⁷⁹Y in the p1/2–g9/2 shell model with a Gaussian force

⁷⁹Y is modelled as one proton and two neutrons outside an inert ⁷⁶Sr core, in the finite basis of the orbits 1p1/2 and 0g9/2 at ε = 0 and 0.9 MeV. They interact only through the force v exp(−r₁₂²/b²), for oscillator orbitals of length b, with v = −36, −24, 0 and 0 MeV in triplet-even, singlet-even, triplet-odd and singlet-odd states. Bound the ground-state energy E, the lowest of 69 levels.

Bounds are rounded outwards (lower ones down, upper ones up). Gaps come from the printed numbers.

Diagonal elements of the interaction V, in MeV:
p1/2–p1/2, J = 0, 1: −0.74, −1.68
p1/2–g9/2, J = 4, 5: −1.33, −0.92 (T = 0) and −0.04, −0.45 (T = 1)
g9/2–g9/2, J = 0…9: −1.33, −1.25, −0.65, −0.90, −0.33, −0.71, −0.20, −0.80, −0.15, −2.03
Between J = 0 pairs in p1/2, g9/2, V ≈ [−0.74, −0.39; −0.39, −1.33].

Average over all determinants of protons (p1/2)¹, neutrons (p1/2)². Pair counts times means of the unrounded V, isospin 0 then 1, are 1.5·(−1.682) + 1.5·(−0.737) for p1/2–p1/2. With Σε = 0, this centroid gives E ≤ −3.62.

H is the sum over 3 pairs of V + (ε₁ + ε₂)/2, whose lowest eigenvalues, with their (J, T), are at least −1.759 (1⁺, 0), −1.129 (9⁺, 0), −1.004 (0⁺, 1) and −0.885 (4⁻, 0). So E ≥ 3·(−1.759) ≥ −5.28.

Minimizing ⟨H⟩ over two-body density matrices that obey necessary conditions gives a lower bound. Coupled to good angular momentum, the matrix has 18 entries, with ⟨T²⟩ ≥ 3/4. D, Q and G require ⟨O†O⟩ ≥ 0 for O = aa, a†a† and a†a, and T1 and T2 require ⟨O†O + OO†⟩ ≥ 0 for a†a†a† and a†a†a, in blocks labelled by the rank, parity and isospin of O. Where a row's optimum clearly violates a block not yet imposed, one is named.
conditions | blocks, largest size | E ≥ | gap | violated eigenvalue | time
D | 14, 2 | −4.143 | 18% | G(5⁻, 0): −0.031 | 10 ms
DQ | 28, 2 | −4.143 | 18% | G(5⁻, 0): −0.031 | 30 ms
DG | 38, 2 | −3.880 | 4.6% | T2(1/2⁻, 1/2): −0.013 | 30 ms
DQG | 52, 2 | −3.880 | 4.6% | T2(1/2⁻, 1/2): −0.013 | 30 ms
+T1 | 93, 5 | −3.880 | 4.6% | T2(1/2⁻, 1/2): −0.013 | 70 ms
+T2 | 140, 16 | −3.853 | 3.3% | – | 0.1 s
From above, Hartree–Fock (0.1 s) gives −3.629 and diagonalization in the better parity sector (29 states, 10 ms) gives −3.787. So −3.853 ≤ E ≤ −3.787 MeV, with the lower bound from the +T2 row, whose own certificate isn't printed. Gaps to that upper bound are shares of 2.03 MeV, the depth of V's lowest eigenvalue.

In the trial state, the DQG certificate's squares make up its gap of 0.093 MeV (G 56%, D 44%). Of its 24 G blocks, this matters most. Listed, from unrounded values, are the lowest eigenvalue at the DQ optimum, the MeV lost if the block is dropped, its squares' value in the trial state, and the main transitions in its leading square.
block | eigenvalue | loss | value | transitions
(5⁻, 0) | −0.03 | 0.093 | 0.05 | 97% g9/2→p1/2

The orbits' occupations (uncertified), and the number of pairs in the fullest J = 0 isotriplet, with I the total spin:
optimum | p1/2 | g9/2 | pairs | ⟨I²⟩
DQ | 2.45 | 0.55 | 1.50 | −12.6
DQG | 2.61 | 0.39 | 1.44 | 6.5
+T1 | 2.61 | 0.39 | 1.44 | 6.5
+T2 | 2.75 | 0.25 | 1.49 | 2.6
Hartree–Fock | 3.00 | 0 | 1.50 | 0.8
diagonalization | 2.88 | 0.12 | 1.45 | 0.8

Neighbouring nuclei, with the same H, have these two lower bounds and upper bound:
nucleus | DQG | +T2, proton number fixed exactly | E ≤
⁷⁸Y | −1.73 | −1.73 | −1.72
⁷⁹Y | −3.88 | −3.79 | −3.78
⁸⁰Y | −5.68 | −4.46 | −4.10
⁸¹Y | −7.15 | −5.78 | −5.75
For ⁷⁹Y itself, fixing the proton number sharpens the result to E ≥ −3.79 MeV. Removing a neutron from ⁷⁹Y changes E by 2.05 to 2.07 MeV. E(⁷⁸Y) + E(⁸⁰Y) − 2E(⁷⁹Y) is between 1.37 and 1.76, so ⁷⁹Y lies below its neighbours' mean.